Diamagnetism and the Landau bound combined

A particle in the plane has H = Π² + V, where Π = p − A and ħ = 2m = 1. The field curl A is B = 4r² − 1/2, and V = r²/2 − 1/(2r). Enclose its lowest energy E₀ over all angular momenta.

Bounds are rounded outwards (lower ones down, upper ones up). Gaps and percentages come from the rounded numbers as printed.

As [Π₁, Π₂] = iB, Π² − B is a square. By the diamagnetic inequality also Π² ≥ div W − W² for any radial field W, with div W = W′ + W/r. Mixing them in shares θ and 1 − θ gives H ≥ U = V + θB + (1 − θ)(div W − W²).

θ = 0 with W = r/2 + 1/2 has
  U = r²/2 − 1/(2r) + (−r²/4 − r/2 + 3/4 + 1/(2r)) = r²/4 − r/2 + 3/4
  U − 1/2 = r²/4 − r/2 + 1/4 = (1/4)(r − 1)² ≥ 0
so E₀ ≥ 1/2 = 0.5.

θ = 1/4 with W = r + 2/3 has
  U = r²/2 − 1/(2r) + (1/4)(4r² − 1/2) + (3/4)(−r² − 4r/3 + 14/9 + 2/(3r)) = 3r²/4 − r + 25/24
  U − 17/24 = 3r²/4 − r + 1/3 = (3/4)(r − 2/3)² ≥ 0
so E₀ ≥ 17/24 > 0.70.

Upper bound. Take A azimuthal, of size r³ − r/4. Radial states see the potential r⁶ − r⁴/2 + 9r²/16 − 1/(2r). The state ψ = e^(−a²r²/2) has ⟨rⁿ⁺²⟩/⟨rⁿ⟩ = (n + 2)/(2a²) and ⟨r⟩ = √π/(2a), and kinetic energy a². So ⟨H⟩ = a² + 6/a⁶ − 1/a⁴ + 9/(16a²) − √π·a/2, which has a minimum near a = 1.48, and a = 3/2 gives E₀ ≤ 9/4 + 128/243 − 16/81 + 1/4 − 3√π/4 = 1375/486 − 3√π/4 < 1.50.

So 0.70 ≤ E₀ ≤ 1.50, a gap of 32% of ⟨Π²⟩ (2.51). Numerically (uncertified) E₀ ≈ 1.435. On the same scale the lower bounds 0.50 and 0.70 miss it by 37% and 29%, and the upper by 2.6%.